The ground-state spin of Mn₈ as a pair of butterflies linked at the bodies

All 8 sites are Mn³⁺ (s = 2). H = Σ J Sᵢ·Sⱼ over 12 bonds (model values, cm⁻¹):
J = 10 on 1–3, 1–4, 2–3, 2–4, 5–7, 5–8, 6–7, 6–8
J = 6 on 1–5, 2–6
J = 4 on 1–2, 5–6
Without diagonalizing, which total spin from 0 to 16 has the least energy E(S)? M is the total Sᶻ.

Bounds are rounded outwards (lower ones down, upper ones up). Differences and the percentage come from the printed bounds.

Lieb–Mattis fails on the loop 1–2–3–1, with its 3 antiferromagnetic bonds. A best collinear state turns 3, 4, 5, 6 down and frustrates 1–2, 5–6, for an energy −400 + 2×32 = −336 and |M| = 0.

S(A) sums the spins on the sites A, and a ⊗ b → c gives the sizes of two spins and of their sum. In a coupled state Sᵢ acts as gᵢS(A) (projection theorem), with g = 1 at first. Joining A to B adds the energy K times the product S(A)·S(B), where K = Σ J gᵢgⱼ over the bonds between them:
  Align S(1,7,8) to 6: g = 1/3.
  Align S(3,4,6) to 6: g = 1/3.
  S(1,7,8) with S₅, 6 ⊗ 2 → 4: product (20 − 42 − 6)/2 = −14, K = 6×(1/3) + 2×10×(1/3) = 26/3, energy −364/3; g scales by (42 − 14)/20 = 7/5 and −2/5.
  S(1,5,7,8) with S(3,4,6), 4 ⊗ 6 → 2: product (6 − 20 − 42)/2 = −28, K = 4×10×(1/3)×(7/15) + 4×(−2/5)×(1/3) = 256/45, energy −7168/45; g scales by (20 − 28)/6 = −4/3 and 7/3.
  S(1,3…8) with S₂, 2 ⊗ 2 → 0: product (0 − 6 − 6)/2 = −6, K = 4×(−28/45) + 2×10×(7/9) + 6×(7/9) = 266/15, energy −106.4.
So min E ≤ −364/3 − 7168/45 − 106.4 = −17416/45, with S = 0. A matrix-product state certifies E(0) ≤ −400.71. Any sector with a lower bound above that is out.

Split H − 30M into solvable pieces, whose minima add up to a lower bound. M′ is a piece's own M:
  6 S₁·S₅ is least at 2 ⊗ 2 → 0: 6×(−6) = −36; likewise S₂·S₆
  S₁·S(3,4) − 3M′ is least at 2 ⊗ 4 → 2: −10 − 3×2 = −16; likewise S₂·S(3,4), S₅·S(7,8) and S₆·S(7,8)
  S(1,2,3)² − 3M′ is least at spin 1: 2 − 3×1 = −1; likewise S(1,2,4)², S(5,6,7)² and S(5,6,8)²
  7 S(1,2)·S(3,4) − 21M′ is least at 4 ⊗ 4 → 2: 7×(−17) − 21×2 = −161; likewise S(5,6)·S(7,8)
Bonds in several pieces get their full J: 2×2 = 4 on 1–2; 7 + 2 + 1 = 10 on 1–3 (and bonds equivalent by symmetry). The pieces' fields total 21 + 3×3 = 30 on every site. Subtract the squares' s(s+1) terms, 72. The sum is −2×36 − 4×16 − 4×1 − 2×161 − 72 = −534, so at M = S, E(S) ≥ −534 + 30S. That reaches −400.71 at S ≈ 4.44, and excludes S ≥ 5.

A moment bound minimizes ⟨H⟩ requiring only ⟨O†O⟩ ≥ 0 for spin polynomials O of a given degree (at degree 3, scalars and vectors on connected sites), and that S² acts as S(S+1) in the moments used. Optimality adds two facts about a sector's lowest state: ⟨[H, Sᵢ·Sⱼ×Sₖ]⟩ = 0, and ⟨[O, [H, O]]⟩ ≥ 0 for O = Σ c Sᵢ·Sⱼ. Certified bounds on E(S) (costs are for S = 0), with a dash where one wasn't run:
S | multiplets | degree 1 (7 moments, <0.1 s) ≥ | degree 2 (67, <0.1 s) ≥ | + optimality (67, 0.1 s) ≥ | + degree 3 (258, 0.9 s) ≥ | trial ≤
0 | 1085 | −504.01 | −401.53 | −401.30 | −400.75 | −400.71
1 | 3080 | −498.98 | −396.68 | −396.51 | −395.58 | −395.48
2 | 4600 | −488.79 | −386.31 | – | – | –
3 | 5460 | −473.19 | −370.11 | – | – | –
4 | 5620 | −451.95 | −347.79 | – | – | –
The spins not listed are already excluded.

Degree 1 removes none; degree 2 removes S = 1 to 4. E(0) is enclosed to 0.04 cm⁻¹ (0.010% of 400.71). So the ground state has S = 0, as the collinear state suggests. The lowest level of another spin lies between −395.58 + 400.71 = 5.13 and −395.48 + 400.75 = 5.27 cm⁻¹ higher.

Uncertified, symmetrized ⟨Sᵢ·Sⱼ⟩ at S = 0 in the last relaxation (trial state in brackets), for one bond of each symmetry class: 3.92 (3.92) on 1–2, −4.82 (−4.82) on 1–3, −3.86 (−3.86) on 1–5.